Three bosons in a row of four wells, in one dimension

Three bosons (ħ = m = 1) move in the continuum on the whole line, in the potential v(x) = −4 exp(−(x + 3)²) − 4 exp(−(x + 1)²) − 4 exp(−(x − 1)²) − 5 exp(−(x − 3)²). They have the softened dipolar repulsion w(r) = 1/(r² + 0.5625)^(3/2). E is the lowest level, and E′ the second level.

Bounds, including those on v, orbital energies and Onsager's cost, are rounded outwards (lower ones down, upper ones up). Gaps come from the printed numbers.

Cutting the line at ±7 with Neumann conditions can only lower E, and v ≥ −0.001 outside. With one, two or three particles out there, their repulsion dropped and the rest bounded as below, the energy is at least −7.348 − 0.001 = −7.349, −3.923 − 2 × 0.001 = −3.925 or −3 × 0.001 = −0.003. So a lower bound for |x| < 7 holds on the whole line, up to −7.349.

Inside the cuts, orbitals 1 to 4 have energies of at least −3.923, −3.460, −3.158, −2.772. Dropping w gives E ≥ −3 × 3.923 = −11.769.

Onsager: w is positive definite, so the three particles with countercharges 0.3, 0.5, 0.6 and 0.7 at −3, −1, 1 and 3 have energy ≥ 0, self-terms included. In place of their repulsion, v gains 0.3w(|x + 3|) + 0.5w(|x + 1|) + 0.6w(|x − 1|) + 0.7w(|x − 3|), at a cost of ½(3 + 0.3² + 0.5² + 0.6² + 0.7²)w(0) + 0.87w(2) + 0.53w(4) + 0.21w(6) ≤ 5.065. The new levels inside the cuts give E ≥ −3 × 2.738 − 5.065 = −13.279, worse than dropping w.

A preliminary trial state gives E ≤ −10.43. Bazley's inequality w ≥ P[P(w + c)⁻¹P]⁻¹P − c holds for any projection P and shift c > 0. If P keeps the orbital products with energy under the cutoff −10.43 + 3c, all others stay at or above −10.43, and a finite matrix gives the bound. Projected singly, the pairs in the orbitals (1,1,1), even or odd under exchange, would trade means for harmonic means:
pair | number | ⟨w⟩ | 1/⟨1/(w + 0.2)⟩ − 0.2
(1,1) even | 3 | 1.153 | 0.605
First order is about −11.769 + 3 × 1.153 ≈ −8.310. The cutoff −9.83 keeps eleven states and gives −10.581. The best trial state's main configurations in the first eight orbitals have these uncertified weights.
orbitals | energy | in that matrix's lowest state | in the best trial state
(1,1,2) | −2 × 3.923 − 3.460 = −11.306 | 0.6201 | 0.4588
(1,2,2) | −3.923 − 2 × 3.460 = −10.843 | 0.1773 | 0.2384
(1,1,3) | −2 × 3.923 − 3.158 = −11.004 | 0.0966 | 0.1007
(1,3,3) | −3.923 − 2 × 3.158 = −10.239 | 0.0373 | 0.0602
(1,2,4) | −3.923 − 3.460 − 2.772 = −10.155 | 0.0187 | 0.0319
(2,2,2) | −3 × 3.460 = −10.380 | 0.0116 | 0.0252
(1,1,1) | −3 × 3.923 = −11.769 | 0.0293 | 0.0160
all others | – | 0.0091 | 0.0688

Rayleigh–Ritz with walls at ±7 gives upper bounds, and gaps are relative to w's effect, 1.33.
c | cutoff | Neumann states | lower | upper | gap | time
0.2 | −9.83 | 11 | −10.59 | −10.31 | 21% | 30 ms
0.7 | −8.33 | 29 | −10.473 | −10.422 | 3.8% | 40 ms
1.5 | −5.93 | 94 | −10.446 | −10.435 | 0.83% | 50 ms
3 | −1.43 | 375 | −10.4398 | −10.4379 | 0.14% | 90 ms
5 | 4.57 | 1028 | −10.43870 | −10.43834 | 0.027% | 0.47 s
With fewer states, Neumann cuts at ±4 give −10.655 inside and −9.323 outside, and walls there give −10.267. Neumann cuts at ±5 give −10.442 inside and −7.441 outside, and walls there give −10.436. Altogether −10.43870 ≤ E ≤ −10.43834.

The same method encloses the other states.
state | bound without w (inside the cuts) | main orbitals and weight | lower | upper | minus E
second level | −11.306 | (1,2,3), 27% | −10.08653 | −10.08596 | [0.35181, 0.35274]
third level | −11.004 | (1,1,3), 30% | −9.84982 | −9.84908 | [0.58852, 0.58962]

Other repulsions give:
w | E | E′ − E
0.1/(r² + 0.5625)^(3/2) | [−11.44656, −11.44599] | [0.30093, 0.30183]
0.25/(r² + 0.5625)^(3/2) | [−11.0900, −11.0883] | [0.1991, 0.2027]
0.5/(r² + 0.5625)^(3/2) | [−10.7778, −10.7751] | [0.2966, 0.3026]
1.5/(r² + 0.5625)^(3/2) | [−10.24674, −10.24605] | [0.39895, 0.40104]